He⁺ in a hard sphere with a cubic field and a magnetic field

In atomic units and without spin, H = ½(p + A)² − 2/r + 0.6(x⁴ + y⁴ + z⁴ − 3x²y² − 3y²z² − 3z²x²), with A = ½(−y, x, 0), in the continuum ball r < 2, with ψ = 0 at its wall. Enclose E, the lowest level with L_z ≡ 2 mod 4 and even parity in z. Levels are counted within that sector.

Bounds are rounded outwards (lower ones and floors down, upper ones up). Gaps come from the printed numbers.

Split off U = 0.6(x⁴ + y⁴ + z⁴ − 3x²y² − 3y²z² − 3z²x²) + 0.125(x² + y²), which is at least −6.4 in the ball. The rest, including ½L_z, separates, and local energies bound its first levels:
level | orbital (m) | at least | with U = −6.4
1 | 3d (−2) | 1.485 | −4.915
2 | 3d (2) | 3.485 | −2.915
3 | 5g (−2) | 5.919 | −0.481
4 | 4d (−2) | 7.273 | 0.873
5 | 5g (2) | 7.919 | 1.519
6 | 4d (2) | 9.273 | 2.873
7 | 7i (−6) | 9.462 | 3.062
8 | 7i (−2) | 11.462 | 5.062

Try f = r²(2 − r)Y(2, −2), where Y(ℓ, m) are normalized spherical harmonics with Condon–Shortley signs.
  (x⁴ + y⁴ + z⁴ − 3x²y² − 3y²z² − 3z²x²)Y(2, −2) = r⁴[(5/21)Y(2, 2) + (1/21)Y(2, −2) − (10√3/231)Y(4, 2) − (10√3/77)Y(4, −2) + (0.011231)Y(6, 2) + (5√182/429)Y(6, −2) + (5√10010/2002)Y(6, −6)], and ⟨r⁴⟩ = 672/143.
  (x² + y²)Y(2, −2) = r²[(6/7)Y(2, −2) − (2√3/21)Y(4, −2)], and ⟨r²⟩ = 112/55.
With ⟨½p²⟩ = 9/2 and ⟨1/r⟩ = 3/4, E ≤ 4.5 − 1.5 − 1 + 96/715 + 12/55 ≤ 2.353, and the variance is 12.28. Temple's bound E ≥ ⟨H⟩ − variance/(ρ − ⟨H⟩) needs a floor ρ under level 2 but above ⟨H⟩, and −2.915 is too low.

To raise it, replace U by sU − 6.4(1 − s), so that every level rises with s. A floor ρ for one level then stays valid at larger s. There, each negative root of (H − ρ)v = μ(H − ρ)²v in a basis gives a floor ρ + 1/μ for one of the levels below (Lehmann). With 200 polynomials, and each s chosen beforehand from their Ritz values:
s | floor used | new floors, from level 1 | seconds, given the matrices
0.25 | 5.062 for level 8 | −3.264, −1.251, 1.073, 2.522, 3.083, 4.544, 4.879 | 0.02
0.45 | 4.544 for level 6 | −1.964, 0.074, 2.296, 3.820, 4.329 | 0.01
0.5 | 4.329 for level 5 | −1.641, 0.404, 2.600, 4.142 | 0.01
0.7 | 4.142 for level 4 | −0.363, 1.722, 3.807 | 0.01
1 | 3.807 for level 3 | 1.526, 3.687 | 0.009
With ρ = 3.687 as the floor for level 2, the single function f gives about 2.3524 − 12.28/1.335, so E ≥ −6.9. Four orthogonal functions, each normalized, do better:
function | row of H | row of H² | coefficient
r²(2 − r)Y(2, 2) | 4.352, 0.671, 0.416, −0.245 | 31.226, 7.175, 10.834, −5.228 | −2
r²(2 − r)Y(2, −2) | 0.671, 2.352, 2.153, −0.780 | 7.175, 17.816, 51.813, −11.142 | 20
r²(2 − r)(r − 7/5)Y(2, −2) | 0.416, 2.153, 9.538, −0.627 | 10.834, 51.813, 207.158, −19.001 | −5
r⁴(2 − r)Y(4, −2) | −0.245, −0.780, −0.627, 7.238 | −5.228, −11.142, −19.001, 109.642 | 1
That mixture has ⟨H⟩ ≈ 703.986/430 ≈ 1.637, ⟨H²⟩ ≈ 1585.218/430 ≈ 3.687 and variance 1.01, so 1.14 ≤ E ≤ 1.64.

Lehmann's lower bound is Temple's for the best mixture. Here it and Ritz's upper bound use polynomials in r, x, y and z that vanish at the wall, and Δ ≈ 2.16 is the distance to level 2.
degree | functions | Lehmann from 3.687 | Ritz | gap/Δ | seconds, given the matrices
3 | 2 | −4.5 | 2.2 | 3.1 | 0.003
4 | 4 | 1.20 | 1.65 | 0.21 | 0.003
5 | 8 | 1.27 | 1.60 | 0.15 | 0.003
6 | 12 | 1.35 | 1.58 | 0.11 | 0.003
7 | 20 | 1.40 | 1.55 | 0.069 | 0.005
9 | 40 | 1.5186 | 1.5273 | 0.0040 | 0.004
11 | 70 | 1.5246 | 1.5268 | 0.0010 | 0.005
13 | 112 | 1.526539 | 1.526610 | 3.3e-5 | 0.008
16 | 200 | 1.5266059 | 1.5266071 | 5.6e-7 | 0.02
The first floor, −2.915, is below E itself.

The best function has ⟨x⁴ + y⁴ + z⁴ − 3x²y² − 3y²z² − 3z²x²⟩ ≈ −0.553 (f has 0.224) and ⟨x² + y²⟩ ≈ 1.38 (f has 1.75), and its largest weights are 0.9411 on Y(2, −2), 0.0400 on Y(2, 2), 0.0134 on Y(4, −2), 0.0040 on Y(6, −6) and 0.0013 on Y(6, −2) (uncertified).

Scaling the applied fields:
factor | steps in s | level 2's floor before | after | lower | upper
0.1 | 1 | 1.945 | 2.605 | 2.38501 | 2.38502
0.3 | 1 | 0.865 | 2.844 | 2.18743 | 2.18744
0.7 | 3 | −1.295 | 3.326 | 1.80451 | 1.80452
1 | 5 | −2.915 | 3.687 | 1.52660 | 1.52661
1.3 | 8 | −4.535 | 4.044 | 1.25485 | 1.25487